Bounds from concavity in the mass-imbalanced Hubbard model on a chain with four-rings and four sites per cell at n = 7/8

Spin-½ electrons move on an infinite one-dimensional lattice with sites A, B, C and D in each cell. Each cell's bonds, with the far end's cell offset in brackets, are of five types:
  α: A–B
  β: A–C, A–D
  γ: A–A(1)
  δ: B–B(1)
  ζ: C–D(1)
Coordination numbers are 5 for A, 3 for B, and 2 for C and D.

  H = Σ_bonds [−t↑ T↑_ij − t↓ T↓_ij] + Σ_sites U d_i,

with T↑_ij = c†_i↑ c_j↑ + h.c., T↓_ij = c†_i↓ c_j↓ + h.c., n_i = n_i↑ + n_i↓ and d_i = n_i↑ n_i↓. Here t↑ = 1, t↓ = 0.8 and U = 4. There are n = 7/8 electrons per site, or 7/2 per cell, with any magnetization, and e is the ground-state energy per site. What do energy bounds at other values of t↓ prove about w = ⟨∂H/∂t↓⟩ per site, in any ground state at t↓ = 0.8?

Bounds on e and w are rounded outwards (lower ones down, upper ones up). Gaps come from the printed numbers.

Here w = −0.25⟨T↓_ij on α bonds⟩ − 0.5⟨T↓_ij on β bonds⟩ − 0.25⟨T↓_ij on γ bonds⟩ − 0.25⟨T↓_ij on δ bonds⟩ − 0.25⟨T↓_ij on ζ bonds⟩, averaged over equivalent terms. The ground state at t↓ = 0.8 is a trial state at any other t↓, so e(t↓) ≤ e(0.8) + (t↓ − 0.8)w. A lower bound at a larger t↓ therefore limits w from below, and one at a smaller t↓ from above.

Lower bounds come from Anderson's argument. In a symmetry-averaged state equivalent terms have equal means, so one cell of H − μ Σ n_i has the same mean as any cluster operator h with the same total coefficient for each type of term. That mean is at least the lowest level of h over all particle numbers, or the sum of these if several clusters share h. The equivalent sites are C ~ D. The coefficients are optimized on the sites A0 C0 A1 D1 (I) and A0 B0 A1 B1 (II), and then on A0 B0 C0 A1 B1 D1 B2, there with T_ij and S_i·S_j allowed on further pairs (T_ij = Σ_σ (c†_iσ c_jσ + h.c.) and S_i the spin at i), in 5 s a point. Sites are named by position, so B1 is site B of cell 1. Upper bounds are from matrix-product states of bond dimension up to 56. The gap between the two is given relative to the energy that the upper bound gains over uncorrelated sites, filled at random so as to minimize just the on-site terms. These have energy 0.

At t↓ = 0.8, with sites numbered from 1 as listed, the coefficients on four sites, at μ = 0.8, round to
  h on I = −1.6(T↓_12 + T↓_34)/2 − 0.59 T↓_13 − 0.8 T↓_24 − 2(T↑_12 + T↑_34)/2 − 0.76 T↑_13 − T↑_24 + 3.44(d_1 + d_3)/2 + 8(d_2 + d_4)/2 − 0.65(n_1 + n_3)/2 − 1.6(n_2 + n_4)/2.
  h on II = −0.8(T↓_12 + T↓_34)/2 − 0.21 T↓_13 − 0.8 T↓_24 − (T↑_12 + T↑_34)/2 − 0.24 T↑_13 − T↑_24 + 0.56(d_1 + d_3)/2 + 4(d_2 + d_4)/2 − 0.15(n_1 + n_3)/2 − 0.8(n_2 + n_4)/2.
With 0, 1, 2, … electrons the lowest levels are about 0.00, −2.50, −4.09, −4.251, −4.254, −2.82, −1.11, 2.33, 6.94 on I; 0.00, −1.60, −2.455, −2.455, −2.452, −2.16, −1.86, −0.05, 2.66 on II. The proved minima give e ≥ [−4.2539 − 2.4555 + 0.8 × 3.5]/4 ≥ −0.978. A separate certificate, not shown, has less rounded coefficients, and its own minima over all particle numbers give −0.977.

At t↓ = 1.6, the coefficients on four sites, at μ = 0.93, round to
  h on I = −3.2(T↓_12 + T↓_34)/2 − 1.21 T↓_13 − 1.6 T↓_24 − 2(T↑_12 + T↑_34)/2 − 0.74 T↑_13 − T↑_24 + 3.8(d_1 + d_3)/2 + 8(d_2 + d_4)/2 − 0.83(n_1 + n_3)/2 − 1.86(n_2 + n_4)/2.
  h on II = −1.6(T↓_12 + T↓_34)/2 − 0.39 T↓_13 − 1.6 T↓_24 − (T↑_12 + T↑_34)/2 − 0.26 T↑_13 − T↑_24 + 0.2(d_1 + d_3)/2 + 4(d_2 + d_4)/2 − 0.1(n_1 + n_3)/2 − 0.93(n_2 + n_4)/2.
The levels are about 0.00, −3.74, −5.74, −6.019, −6.017, −4.59, −2.82, 0.86, 6.42 on I; 0.00, −2.39, −3.499, −3.499, −3.497, −3.35, −3.15, −1.21, 2.14 on II. The proved minima give e ≥ [−6.0187 − 3.4993 + 0.93 × 3.5]/4 ≥ −1.566.

The table's other lower bounds, including all those on 7 sites, come from separate certificates that are not shown. Unless stated otherwise, what follows uses the better lower bound in each row.
t↓ | lower bound, 4 sites | lower bound, 7 sites | upper bound | gap
0 | −0.588 | −0.517 | – | –
0.2 | −0.623 | −0.547 | – | –
0.4 | −0.715 | −0.631 | −0.512 | 23%
0.6 | −0.842 | −0.745 | – | –
0.8 | −0.977 | −0.867 | −0.720 | 20%
1.2 | −1.264 | −1.129 | – | –
1.6 | −1.566 | −1.406 | −1.200 | 17%
2.4 | −2.184 | −1.981 | – | –
3.2 | −2.813 | −2.569 | – | –

The chords from t↓ = 0.8 are:
  to 0: w ≤ (−0.720 + 0.517)/0.8 ≤ −0.253
  to 0.2: w ≤ (−0.720 + 0.547)/0.6 ≤ −0.288
  to 0.4: w ≤ (−0.720 + 0.631)/0.4 ≤ −0.222
  to 0.6: w ≤ (−0.720 + 0.745)/0.2 ≤ 0.125
  to 1.2: w ≥ (−1.129 + 0.720)/0.4 ≥ −1.023
  to 1.6: w ≥ (−1.406 + 0.720)/0.8 ≥ −0.858
  to 2.4: w ≥ (−1.981 + 0.720)/1.6 ≥ −0.789
  to 3.2: w ≥ (−2.569 + 0.720)/2.4 ≥ −0.771
So −0.771 ≤ w ≤ −0.288, from t↓ = 3.2 and 0.2. The trial state has −0.561 (uncertified). With four sites the range is −0.873 to −0.165. The short chord to 1.2 is not the best, and over so small a step the gap 0.147 amounts to 0.37 in w.

At t↓ = 0.4 the best chords go to 2.4 and 0: w ≥ (−1.981 + 0.512)/2 ≥ −0.735 and w ≤ (−0.512 + 0.517)/0.4 ≤ 0.013, against −0.398 in the trial state.
At t↓ = 1.6 the best chords go to 3.2 and 0.4: w ≥ (−2.569 + 1.200)/1.6 ≥ −0.856 and w ≤ (−1.200 + 0.631)/1.2 ≤ −0.474, against −0.625 in the trial state.
These two ranges overlap, so they do not prove that w changes at all. Concavity also fills in the table: e(1) is at least the average of −0.867 and −1.129, so at least −0.998, and at most −0.720 + 0.2 × (−0.288) ≤ −0.777.